Quantum bond vibrations in a C₁₉H₁₃⁺ skeleton with one five-membered ring, two six-membered rings and one eight-membered ring

In a Su–Schrieffer–Heeger model without Coulomb terms, 18 π electrons in all, each of spin ½, move on 19 carbon atoms, bonded along 1–2–3–4–5–6–7–8–9–10–1, 3–8, 6–16–15–14–13–12–11–7, 13–19–18–17–14. The one-electron matrix h has −t on each of the 22 bonds, and each t is the coordinate of its own untruncated oscillator, with the potential (t − 1)²/κ and the quantum ω. In units of an unstrained bond's hopping, κ = 0.8 and ω = 0.2. Enclose the ground energy E, counted from the free oscillators' zero-point energy.

Bounds are rounded outwards (lower ones down, upper ones up), and both terms of a bond's energy are rounded so as to lower it. The tables' gaps come from the printed numbers.

At t = 1, det(x + h) = (x − 1)(x + 1)(x¹⁷ − 21x¹⁵ + 179x¹³ − 2x¹² − 801x¹¹ + 28x¹⁰ + 2030x⁹ − 142x⁸ − 2917x⁷ + 326x⁶ + 2227x⁵ − 336x⁴ − 759x³ + 124x² + 74x − 6). The occupied Hückel levels are −2.446, −2.244, −1.830, −1.569, −1.374, −1.134, −1.000, −0.758, −0.525, which give −25.760. A Lewis structure that doubles 1–10, 3–4, 5–6, 7–11, 8–9, 12–13, 14–17, 15–16, 18–19, at t = 1.8, gives E ≤ −9·2.8 = −25.2.

At any geometry the electrons' energy is at least −tr|X| − μ, with X = h − μ, and tr|X| ≤ tr(A + XA⁻¹X)/2 for every matrix A > 0. That is quadratic in the t's, so H lies above a set of softened harmonic oscillators. For μ = 0 and a diagonal A, each atom adds −A/2. A bond gains −ct², with c the mean of 1/A on its two atoms, and its ground energy is −c/(1 − κc) + (ω/2)(√(1 − κc) − 1).
A = 2.3, as in McClelland's bound, gives E ≥ −19·1.15 − 22(0.6667 + 0.0193) = −36.942. Better, take A = 2.2 on the 13 atoms with two bonds and 2.6 on the six atoms with three bonds:
eight bonds of type 2–2: c = 5/11, 1 − κc = 7/11, energy −0.7143 − 0.0203
ten bonds of type 2–3: c = 60/143, 1 − κc = 95/143, energy −0.6316 − 0.0185
four bonds of type 3–3: c = 5/13, 1 − κc = 9/13, energy −0.5556 − 0.0168
So E ≥ −(13·2.2 + 6·2.6)/2 − 8·0.7346 − 10·0.6501 − 4·0.5724 = −36.7674.

From above, relaxing the bonds to t = 1 + κp, with p the bond order, moves the levels to −3.53, −3.25, −2.71, −2.36, −2.07, −1.68, −1.47, −1.18, −0.85, at an elastic cost of 6.243. From the unrounded levels, that determinant gives E ≤ −31.970, and mixing in states with one phonon and one electron–hole pair gives E ≤ −32.131 (30 ms). The unrounded levels' HOMO–LUMO gap goes from 0.449 to 0.852. The tables give upper minus lower bound relative to the upper bound's gain over Hückel, here 6.371. The choice A = |X|, with μ at the Fermi level, makes the inequality exact at one geometry. At the relaxed one its diagonal is 2.03, 1.97, 2.30, 1.95, 1.98, 2.24, 2.21, 2.27, 1.98, 2.03, 1.89, 1.92, 2.18, 2.18, 1.93, 1.88, 1.87, 1.94, 1.87. The first two rows are worked above, and each later bound is a separate certificate with a full matrix A.
A | E ≥ | gap
a number | −36.942 | 76%
by number of bonds | −36.7674 | 73%
|X| with every t ≈ 1.47 | no bound: the oscillators are unstable | undefined
|X| at the relaxed geometry | −32.826 | 11%
optimized (20 ms) | −32.743 | 9.6%

At the relaxed geometry the comparison potential touches the true one and is convex, so for classical nuclei that geometry is the global minimum (to 10⁻⁶ in energy). The optimized A leaves frequencies of 0.43 to 0.82 times ω. Against the determinant it loses 0.773, 7.1% of that in the potential's minimum and 92.9% in zero-point energy, while the phonon admixture gains 0.161. Uncertified:
bonds | Hückel p | relaxed t | mean t in the lower bound
1–2 | 0.69 | 1.56 | 1.56
1–10 | 0.63 | 1.49 | 1.48
2–3 | 0.59 | 1.47 | 1.45
3–4 | 0.49 | 1.36 | 1.38
3–8 | 0.54 | 1.45 | 1.43
4–5 | 0.76 | 1.64 | 1.60
5–6 | 0.53 | 1.39 | 1.40
6–7 | 0.45 | 1.36 | 1.38
6–16 | 0.58 | 1.49 | 1.44
7–8 | 0.46 | 1.35 | 1.36
7–11 | 0.61 | 1.51 | 1.46
8–9 | 0.59 | 1.47 | 1.46
9–10 | 0.69 | 1.56 | 1.55
11–12 | 0.60 | 1.48 | 1.50
12–13 | 0.61 | 1.51 | 1.47
13–14 | 0.32 | 1.19 | 1.25
13–19 | 0.61 | 1.49 | 1.46
14–15 | 0.60 | 1.49 | 1.46
14–17 | 0.62 | 1.51 | 1.47
15–16 | 0.63 | 1.50 | 1.52
17–18 | 0.63 | 1.50 | 1.50
18–19 | 0.64 | 1.52 | 1.50

one change | range of relaxed t | E ≥, relaxed A | E ≥, optimized A | E ≤ | gap
ω = 0.03 | as above | −32.099 | −32.096 | −31.997 | 1.6%
ω = 0.3 | as above | −33.253 | −33.092 | −32.199 | 14%
ω = 0.5 | as above | −34.108 | −33.748 | −32.317 | 22%
ω = 1 | as above | −36.244 | −35.231 | −32.548 | 40%
κ = 0.1 | 1.03 to 1.08 | −26.661 | −26.658 | −26.561 | 12%
κ = 0.2 | 1.06 to 1.15 | −27.553 | −27.544 | −27.360 | 12%
κ = 0.3 | 1.09 to 1.23 | −28.439 | −28.423 | −28.158 | 11%
κ = 1.2 | 1.25 to 1.99 | unstable | −36.162 | −35.305 | 9.0%
κ = 1.5 | 1.29 to 2.26 | unstable | −38.732 | −37.688 | 8.8%